Bose–Hubbard model on the lattice of corner-sharing octahedra at fixed chemical potential: moment bootstrap

Each site of the infinite lattice of corner-sharing octahedra (the anion sites of a cubic perovskite) holds any number of bosons, n = b†b. A site has 8 neighbours.
H = −Σ_⟨ij⟩ (b_i†b_j + h.c.) + 5 Σ n_i(n_i − 1) − 6 Σ n_i.
Bound e, the lowest energy per site over all particle numbers.

Bounds and proved ranges are rounded outwards (lower ends down, upper ends up). Gaps come from the rounded bounds.

For a first lower bound, dropping (b_i − b_j)†(b_i − b_j) ≥ 0 from every bond leaves 5n(n − 1) − 14n on each site. For n = 0, 1, 2, … this convex function starts 0, −14, −18, −12, 4, so e ≥ −18.

Trial states give the upper bounds −12.669 from a mean-field product with ⟨n⟩ = 1.69 and |⟨b⟩| = 1.22; −12.701 from a product of clusters of 4 sites.

The bootstrap works with the moments of a large periodic lattice's ground state, which stays a ground state when averaged over the space group, complex conjugation and the global phase. Let 1 be a neighbour of site 0, and average over the choices. Then
e = −6⟨n⟩ + 5⟨b†²b²⟩ − 8⟨b₀†b₁⟩.
Minimizing this under constraints that the ground state obeys gives a lower bound. For any operators O, the matrix ⟨O†O′⟩ is positive (positivity), and ⟨[H, O]⟩ = 0 (stationarity). As no O can lower the energy, the matrix G(O, O′) = ½⟨O†[H, O′] + O′†[H, O]⟩ is positive too (stability). For example,
G(b, b) = 6⟨n⟩ − 10⟨b†²b²⟩ + 8⟨b₀†b₁⟩
G(b†, b†) = −6 + 14⟨n⟩ + 10⟨b†²b²⟩ − 8⟨b₀†b₁⟩
G(n, n) = 8⟨b₀†b₁⟩
G(b², b²) = 2⟨b†²b²⟩ − 20⟨b†³b³⟩ + 16⟨b₀†²b₀b₁⟩
G(b†b², b†b²) = −4⟨b†²b²⟩ − 24⟨b†³b³⟩ − 10⟨b†⁴b⁴⟩ + 16⟨b₀†²b₀b₁⟩ + 8⟨b₀†³b₀²b₁⟩
G(b†², b†²) = −4 + 112⟨n⟩ + 118⟨b†²b²⟩ + 20⟨b†³b³⟩ − 32⟨b₀†b₁⟩ − 16⟨b₀†²b₀b₁⟩
G(b, b†b²) = −4⟨b†²b²⟩ − 10⟨b†³b³⟩ + 8⟨b₀†²b₀b₁⟩

The first rung is positivity for the operators 1, b₀², b₀³, and b, b† and n on site 0 and its 8 neighbours. Later rungs add stationarity and stability, which grow with the moments in use, and these groups of operators with their adjoints (not counting any that the first rung has):
hops (16 operators): b_i†b_j, n_j on bonds at site 0
cubics (82 operators): b_i, n_i b_i, n_i b_j, b_i†b_j² on the hops' bonds
pairs (33 operators): b_i², b_i b_j there
quartics (49 operators): b_i†²b_i², b_i†²b_i b_j, n_i n_j there
integers: ⟨O†(n₀ − m)(n₀ − m − 1)O′⟩ is positive, for m = 0…3 and O of degree 2 or less
Each dual certificate is checked in interval arithmetic. Its residual is controlled by a priori bounds ⟨b†ᵏbᵏ⟩ ≤ 2.4, 3.4, 3.9, 5.2, … for k = 1, 2, …, which follow from G(bᵏ, bᵏ) ≥ 0.

Each row keeps the earlier constraints. Where there was a choice, the first column shows the gap that each candidate would leave, and the best was taken. Gaps to −12.701 are relative to the size of the best trial state's hopping energy, which is 11.9.
gap if added | added | moments | largest matrix | e ≥ | gap | seconds (other candidates excluded)
– | first rung | 13 | 10 | −18.051 | 45% | 0.03
– | stationarity and stability | 23 | 10 | −18.051 | 45% | 0.04
hops 7.7%, cubics 11%, pairs 45%, quartics 31%, integers 45% | hops | 129 | 26 | −13.619 | 7.7% | 0.09
cubics 4.7%, pairs 5.4%, quartics 3.9%, integers 7.7% | quartics | 346 | 75 | −13.162 | 3.9% | 0.7
cubics 3.3%, pairs 3.9%, integers 3.7% | cubics | 990 | 75 | −13.099 | 3.3% | 8
pairs 3.3%, integers 3.3% | pairs | 990 | 75 | −13.098 | 3.3% | 9
– | integers | 990 | 75 | −13.096 | 3.3% | 7
The last rung has 51 stationarity equations. Its gap is 5.6% without stability, 4.7%* without quartics, 4.4% without hops, 3.7% without cubics, 3.4% without stationarity and still 3.3% without integers or without pairs. An asterisk means that the solver stalled short of the optimum, and the entry is the best that was certified with those constraints or some of them.

Some optimal moments of the first and last rungs follow. They are uncertified, and quantities at an optimum use their unrounded values. Extremizing a moment on the last rung, with the energy held below the best trial state's, proves a range for it. A dash marks a first-rung moment that isn't in e, or a range that wasn't calculated.
moment | first rung | last rung | proved range
⟨n⟩ | 1.90 | 1.70 | 1.57 to 1.78
⟨b†²b²⟩ | 1.71 | 1.87 | 1.54 to 2.07
⟨b₀†b₁⟩ | 1.90 | 1.53 | 1.36 to 1.60
⟨n₀n₁⟩ | – | 2.822 | –
⟨b†³b³⟩ | – | 1.197 | –
At the last optimum, G(b, b†b²)² ≤ G(b, b) G(b†b², b†b²) reads 2.65² ≤ 3.75 × 6.25. The density is strictly between 1 and 2, which excludes a Mott insulator of integer filling. In all, −13.096 ≤ e ≤ −12.701. Fitted to the last rung's moments, the operator A ≈ b₀ + 0.55n₀b₀ − 0.2 Σ_j b_j + 0.021n₀ Σ_j b_j − 0.039 Σ_j n_j b_j has ⟨A†A⟩ = 0.000040 before rounding, against 1.7 for its first term alone, so its square is a nearly tight constraint.

With stationarity, stability, hops, quartics and cubics added, at other chemical potentials:
coefficient of Σ n | e ≥ | trial state's e | ⟨n⟩
−1 | −5.90 | −5.58 | 1.03 to 1.26
−7/2 | −9.17 | −8.81 | 1.30 to 1.52
−17/2 | −17.69 | −17.25 | 1.84 to 2.04
−11 | −22.92 | −22.45 | 2.10 to 2.30